Completing the square for a sech-type well on the line

(a) A particle on the line has H = −d²/dx² + V with V = −12 sech⁴x (ħ²/2m = 1). E₀ is its lowest energy. Bound E₀ from below by factorizing H, and from above by a trial state.
(b) As in (a), with V = −60 sech⁴x.

Bounds are rounded outwards (lower ones down, upper ones up). Gaps, and the percentages by which bounds miss, come from the rounded numbers as printed.

(a) The ground state has no node, so work among even states. Put y = sech²x ∈ (0, 1], so that y′ = −2y tanh x, tanh²x = 1 − y and V = −12y².

For real W(x), integrating ‖ψ′ + Wψ‖² by parts gives H = A†A + U, with A = d/dx + W and U = V + W′ − W². As A†A ≥ 0, E₀ ≥ inf U, and a number lies under U if the difference can be written with no negative term.

With W = ay tanh x, U = −2ay + (−a² + 3a − 12)y² + a²y³, and inf U is largest near a = 3.76. For W = 4y tanh x,
  W′ = 12y² − 8y and W² = 16y² − 16y³
  U = −8y − 16y² + 16y³
  U + 137/16 = 137/16 − 8y − 16y² + 16y³ = 16y(y − 7/8)² + 12(y − 27/32)² + 5/256 ≥ 0
so E₀ ≥ −137/16 = −8.5625.

With W = (a + by) tanh x, U = −a² + (a² − 2ab + a − 2b)y + (2ab − b² + 3b − 12)y² + b²y³, and inf U is largest near a = 2.82 and b = 1.24. For W = (141/50 + 5y/4) tanh x,
  W′ = 8y/25 + 15y²/4 and W² = 19881/2500 − 564y/625 − 439y²/80 − 25y³/16
  U = −19881/2500 + 764y/625 − 221y²/80 + 25y³/16
  U + 19881/2500 = 764y/625 − 221y²/80 + 25y³/16 = (25/16)y(y − 221/250)² + 11y/8000 ≥ 0
so E₀ ≥ −19881/2500 = −7.9524.

Upper bound. The mean energy of any trial state is at least E₀. The state ψ = (sech x)^a has ⟨yⁿ⁺¹⟩/⟨yⁿ⟩ = 2(a + n)/(2a + 2n + 1), and kinetic energy a²/(2a + 1). So ⟨H⟩ = a²/(2a + 1) − 48a(a + 1)/((2a + 1)(2a + 3)), which has a minimum near a = 3.75, and a = 11/3 gives E₀ ≤ 121/75 − 7392/775 = −737/93 < −7.9247.

A more flexible state does better. Take ψ = (1 + 5y/2)φ with φ = (sech x)^(5/2), so that ψ′/φ = (−5/2 − 45y/4) tanh x. Averaging over the normalized φ², ⟨yⁿ⁺¹⟩/⟨yⁿ⟩ = (2n + 5)/(2(n + 3)), so ⟨y⟩ = 5/6, ⟨y²⟩ = 35/48, ⟨y³⟩ = 21/32 and ⟨y⁴⟩ = 77/128. Then
  norm = ⟨1 + 5y + 25y²/4⟩ = 1 + 25/6 + 875/192 = 1867/192
  kinetic = ⟨25/4 + 50y + 1125y²/16 − 2025y³/16⟩ = 25/4 + 125/3 + 13125/256 − 42525/512 = 24775/1536
  potential = ⟨−12y² − 60y³ − 75y⁴⟩ = −35/4 − 315/8 − 5775/128 = −11935/128
and E₀ ≤ (24775/1536 − 11935/128)/(1867/192) < −7.9301.

So −7.9524 ≤ E₀ ≤ −7.9301, a gap of 0.55% of the zero-point energy (4.07). Numerically (uncertified) E₀ ≈ −7.93105. On the same scale the lower bounds −8.5625 and −7.9524 miss it by 16% and 0.52%, and the upper bounds −7.9247 and −7.9301 by 0.16% and 0.023%. In the numerical state, and for the last W, ⟨A†A⟩ makes up under 1% of E₀ + 19881/2500 and ⟨U + 19881/2500⟩ the rest.

(b) Put y = sech²x ∈ (0, 1], so that y′ = −2y tanh x, tanh²x = 1 − y and V = −60y².

With W = ay tanh x, U = −2ay + (−a² + 3a − 60)y² + a²y³, and inf U is largest near a = 9.75. For W = (39y/4) tanh x,
  W′ = 117y²/4 − 39y/2 and W² = 1521y²/16 − 1521y³/16
  U = −39y/2 − 2013y²/16 + 1521y³/16
  U + 405/8 = 405/8 − 39y/2 − 2013y²/16 + 1521y³/16 = (y − 19/20)²(8769/160 + 1521y/16) + (74391/64000 − 7437y/6400) ≥ 0
so E₀ ≥ −405/8 = −50.625.

With W = (a + by) tanh x, U = −a² + (a² − 2ab + a − 2b)y + (2ab − b² + 3b − 60)y² + b²y³, and inf U is largest near a = 7.07 and b = 3.02. For W = (106/15 + 3y) tanh x,
  W′ = 16y/15 + 9y² and W² = 11236/225 − 1696y/225 − 167y²/5 − 9y³
  U = −11236/225 + 1936y/225 − 88y²/5 + 9y³
  U + 11236/225 = 1936y/225 − 88y²/5 + 9y³ = 9y(y − 44/45)² ≥ 0
so E₀ ≥ −11236/225 > −49.938.

Upper bound. The state ψ = (sech x)^a has ⟨yⁿ⁺¹⟩/⟨yⁿ⟩ = 2(a + n)/(2a + 2n + 1), and kinetic energy a²/(2a + 1). So ⟨H⟩ = a²/(2a + 1) − 240a(a + 1)/((2a + 1)(2a + 3)), which has a minimum near a = 9.74, and a = 39/4 gives E₀ ≤ 1521/328 − 2236/41 = −16367/328 < −49.899.

So −49.938 ≤ E₀ ≤ −49.899, a gap of 0.39% of the zero-point energy (10.1). Numerically (uncertified) E₀ ≈ −49.9029. On the same scale the lower bounds −50.625 and −49.938 miss it by 7.1% and 0.35%, and the upper by 0.039%. In the numerical state, and for the last W, ⟨A†A⟩ makes up 1% of E₀ + 11236/225 and ⟨U + 11236/225⟩ the other 99%.